Magnetization steps of spins 1/2 on a sawtooth ring of 10 triangles

All 20 sites have spin s = 1/2. H = Σ J Sᵢ·Sⱼ over 30 bonds:
J = 2 on the path 1–2–…–20, 1–20
J = 1 on 1–3, 1–19, 3–5, 5–7, 7–9, 9–11, 11–13, 13–15, 15–17, 17–19
Bound the lowest energy E(S) of each total spin. With M the total Sᶻ, which M are provably the ground state's in H − hM?

Bounds on E(S) are rounded outwards (lower ones down, upper ones up). Gaps, steps and percentages come from the printed numbers.

The polarized state has E(10) = 20×0.5 + 10×0.25 = 12.5. A magnon Σ uᵢS⁻ᵢ lowers this by ε if εuᵢ = Σⱼ J sⱼ(uᵢ − uⱼ). Here Σⱼ J sⱼ is 3 on {1,3,5,7,9,11,13,15,17,19} and 2 on {2,4,6,8,10,12,14,16,18,20}, which leads to ε(ε − 2)(ε − 4)¹⁰(ε² − (3/2)ε + 1/4)²(ε² − (5/2)ε + 5/4)² = 0. The largest ε is 4 (10-fold). Magnons are bosons whose hard cores and SᶻSᶻ repulsion (J > 0) only raise the energy, so E(10 − k) ≥ 12.5 − 4k, and ε is the saturation field. A mode with this ε has u = 2 on {1} and −1 on {2,20}, and 0 elsewhere. Others live on {4,5,6}, {8,9,10}, {12,13,14} and {16,17,18}. No bond joins these sets, so the bound is attained for k ≤ 5, and M jumps by at least 5 at h = 4.

For S = 5, split H − 4.5M into solvable pieces and their symmetry images, whose minima add up to a lower bound. S(A) sums the spins on the sites A, and a ⊗ b → c gives the sizes of two spins and of their sum. M′ is a piece's own M:
  S₁·S(2,20) − 1.5M′ is least at 1/2 ⊗ 1 → 1/2: −1 − 1.5×(1/2) = −1.75 [10 images]
  0.5 S(1,2,3)² − 1.5M′ is least at spin 1/2: 0.5×0.75 − 1.5×(1/2) = −0.375 [10 images]
Bonds in several pieces get their full J: 2×1 = 2 on 1–2 (and bonds equivalent by symmetry). The pieces' fields total 3×1.5 = 4.5 on every site. Subtract the squares' s(s+1) terms, 11.25. The sum is −10×1.75 − 10×0.375 − 11.25 = −32.5, so at M = S, E(S) ≥ −32.5 + 4.5S.

A moment bound minimizes ⟨H⟩ requiring only ⟨O†O⟩ ≥ 0 for spin polynomials O of a given degree (at degree 3, scalars and vectors on connected sites), and that S² acts as S(S+1) in the moments used. From degree 2 it also uses two facts about a sector's lowest state: ⟨[H, Sᵢ·Sⱼ×Sₖ]⟩ = 0, and ⟨[O, [H, O]]⟩ ≥ 0 for O = Σ c Sᵢ·Sⱼ. At S = 5 the sizes are 15 (<0.1 s), 807 (4 s) and 1500 (8 s) moments. Certified bounds on E(S), with the pieces retuned for each S:
S | multiplets | magnons ≥ | pieces ≥ | degree 1 ≥ | degree 2 ≥ | degree 3 ≥ | trial ≤
9 | 19 | 8.500 | 8.000 | −4.501 | 8.025 | 8.403 | 8.500
8 | 170 | 4.500 | 3.500 | −8.101 | 3.602 | 4.245 | 4.500
7 | 950 | 0.500 | −1.000 | −11.301 | −0.575 | 0.210 | 0.500
6 | 3705 | −3.500 | −5.500 | −14.101 | −4.485 | −3.758 | −3.500
5 | 10,659 | −7.500 | −10.000 | −16.501 | −8.032 | −7.610 | −7.500
4 | 23,256 | −11.500 | −14.500 | −18.501 | −11.081 | −10.646 | −10.393
3 | 38,760 | −15.500 | −16.500 | −20.101 | −13.426 | −13.027 | −12.829
2 | 48,450 | −19.500 | −17.500 | −21.301 | −15.019 | −14.776 | −14.628
1 | 41,990 | −23.500 | −17.500 | −22.101 | −15.842 | −15.788 | −15.720
0 | 16,796 | −27.500 | −17.500 | −22.501 | −16.094 | −16.085 | −16.084

Relative to the spectrum's width, about 12.5 + 16.084 = 28.584, the worst gaps to the trial energies are 40% for magnons (at S = 0), 14% for pieces (at S = 4), 45% for degree 1 (at S = 9), 3.8% for degree 2 (at S = 7) and 1.0% for degree 3 (at S = 7).

M = S is lowest wherever its trial energy − hS is below the lower bound − hS′ of every other spin S′. That proves these steps below saturation:
  M = 0 between h = 0 and −15.788 + 16.084 = 0.296
  M = 1 between h = −15.72 + 16.085 = 0.365 and −14.776 + 15.72 = 0.944
  M = 2 between h = −14.628 + 15.788 = 1.16 and −13.027 + 14.628 = 1.601
  M = 3 between h = −12.829 + 14.776 = 1.947 and −10.646 + 12.829 = 2.183
  M = 4 between h = −10.393 + 13.027 = 2.634 and −7.5 + 10.393 = 2.893
  M = 5 between h = −7.5 + 10.646 = 3.146 and −3.5 + 7.5 = 4
The widest of these, at 1/2 of the full M, spans 21% of the saturation field.